A moment hierarchy for spins 1 on a polyhedron of 24 triangles and 4 quadrilaterals

All 18 sites have spin s = 1. H = Σ J Sᵢ·Sⱼ over 44 bonds:
J = 1 on the path 1–2–…–18, 1–3, 1–4, 2–4, 2–13, 2–14, 3–7, 3–14, 4–9, 4–10, 5–7, 5–8, 5–9, 6–8, 7–14, 7–15, 8–18, 9–12, 9–18, 10–12, 10–13, 11–13, 12–18, 13–17, 14–17, 15–17, 15–18, 16–18
It has 3.9×10⁸ states and 8 site symmetries. Enclose its ground-state energy E₀.

Bounds are rounded outwards (lower ones down, upper ones up). Gaps and percentages come from the printed bounds.

Luttinger–Tisza. As a matrix, J + diag(μ) ⪰ 0 for μ = 1 on {1,6,11,16}, 3 on {2,3,5,8,10,12,15,17} and 2 on {4,7,9,13,14,18}. Then H + ½Σ μSᵢ² is a sum of squares, and E₀ ≥ −½Σ μ s(s+1) = −½(4×1×2 + 8×3×2 + 6×2×2) ≥ −40.000. With s² instead, unentangled states have ⟨H⟩ ≥ −20.000.

Or split H into solvable pieces and their symmetry images, and add up the minima. S(A) sums the spins on the sites A:
  0.5 S₉·S(5,8,10,12) ≥ −0.5×1×(4 + 1) = −2.5; likewise S₁₄·S(2,3,15,17)
  0.5 S(1,2,3,4)² ≥ 0; likewise S(5,6,7,8)², S(10,11,12,13)² and S(15,16,17,18)²
  0.25 S(2,13,14)² ≥ 0 [8 images]
  0.5 S₄·S(5,10) ≥ −0.5×1×(2 + 1) = −1.5; likewise S₇·S(3,15), S₁₃·S(2,17) and S₁₈·S(8,12)
Pairs in several pieces get their full J: 2×0.5 = 1 on 2–13, 2–14, 4–9 (and pairs equivalent by symmetry). Subtract the squares' s(s+1) terms, 14×2 = 28. So E₀ ≥ −2×2.5 − 4×1.5 − 28 = −39. Luttinger–Tisza's optimum would make 0.5 S₉·S(5,8,10,12) ≈ −4.0, below its minimum.

Singlets on 1–4, 2–14, 3–7, 5–6, 8–18, 9–12, 10–11, 13–17, 15–16 give E₀ ≤ −9×2 = −18.

Matrix-product states of spin 2 keeping 10, 30, 100 and 300 multiplets (27 s) certify E₀ ≤ −26.575, −27.273, −27.506 and −27.547. From below, minimize ⟨H⟩ over moments that obey ⟨O†O⟩ ≥ 0 for O in a growing span of operators, and two commutator conditions that any ground state meets. Quadratics are Sᵢ·Sⱼ, Sᵢ×Sⱼ and the symmetric traceless tensors SᵢᵃSⱼᵇ (also with i = j). Gaps are relative to the best trial energy, −27.547:
  the identity and the 18 spins, which is Luttinger–Tisza with the best μ (28 moments, <0.1 s): E₀ ≥ −40.000, gap 45%
  + quadratics on the 44 bonds (474 moments, 0.4 s): E₀ ≥ −29.135, gap 5.8%
  + quadratics on 114 pairs within distance 2 (1467 moments, 4 s): E₀ ≥ −28.796, gap 4.5%
  + quadratics on all 153 pairs (1620 moments, 6 s): E₀ ≥ −28.681, gap 4.1%
  + ⟨[H, Sᵢ·Sⱼ×Sₖ]⟩ = 0 (1620 moments, 6 s): E₀ ≥ −28.650, gap 4.0%
  + ⟨[O†, [H, O]]⟩ ≥ 0 (1620 moments, 19 s): E₀ ≥ −28.541, gap 3.6%
So −1.5857 ≤ E₀/18 ≤ −1.5303. Entanglement gains at least −20 + 27.547 = 7.547, and the enclosure's width, 0.994, is 13% of that.

The quadratics gain 11.319 in reaching −28.681. That bound falls to −29.874 (11% of the gain lost) without Sᵢ·Sⱼ, falls to −34.302 (50% of the gain lost) without Sᵢ×Sⱼ and barely changes without the tensors.

Uncertified mean ⟨Sᵢ·Sⱼ⟩ in the last relaxation (trial state in brackets), for 58 of the 153 pairs:
  distance 1: −1.062 (−1.213) on 8 pairs like 1–2, −0.077 (0.765) on 4 pairs like 1–4, 0.581 (0.780) on 4 pairs like 2–3, −0.747 (−1.048) on 8 pairs like 2–4, −1.136 (−1.205) on 8 pairs like 2–13, −1.040 (−1.124) on 8 pairs like 2–14, 0.334 (0.748) on 4 pairs like 4–9
  distance 2: −0.047 (−0.619) on 8 pairs like 1–5
  distance 3: −0.096 (0.741) on 4 pairs like 1–6
  distance 4: 0.638 (0.830) on 2 pairs like 1–16
The pieces' gap of 42% arises as the trial state's unrounded correlations give 0.5 S₉·S(5,8,10,12) ≈ −2.25 against −2.5, 0.5 S(1,2,3,4)² ≈ 1.0 against 0, 0.25 S(2,13,14)² ≈ 0.71 against 0 and 0.5 S₄·S(5,10) ≈ −1.20 against −1.5.

With ⟨H⟩ at most the trial energy, quadratics and commutators certify that in any ground state ⟨Sᵢ·Sⱼ⟩, averaged over the 4 pairs like 2–3, is in [−0.609, 0.963], which leaves its sign open. Likewise S(S+1) ≤ 9.9, so the total spin is at most 2.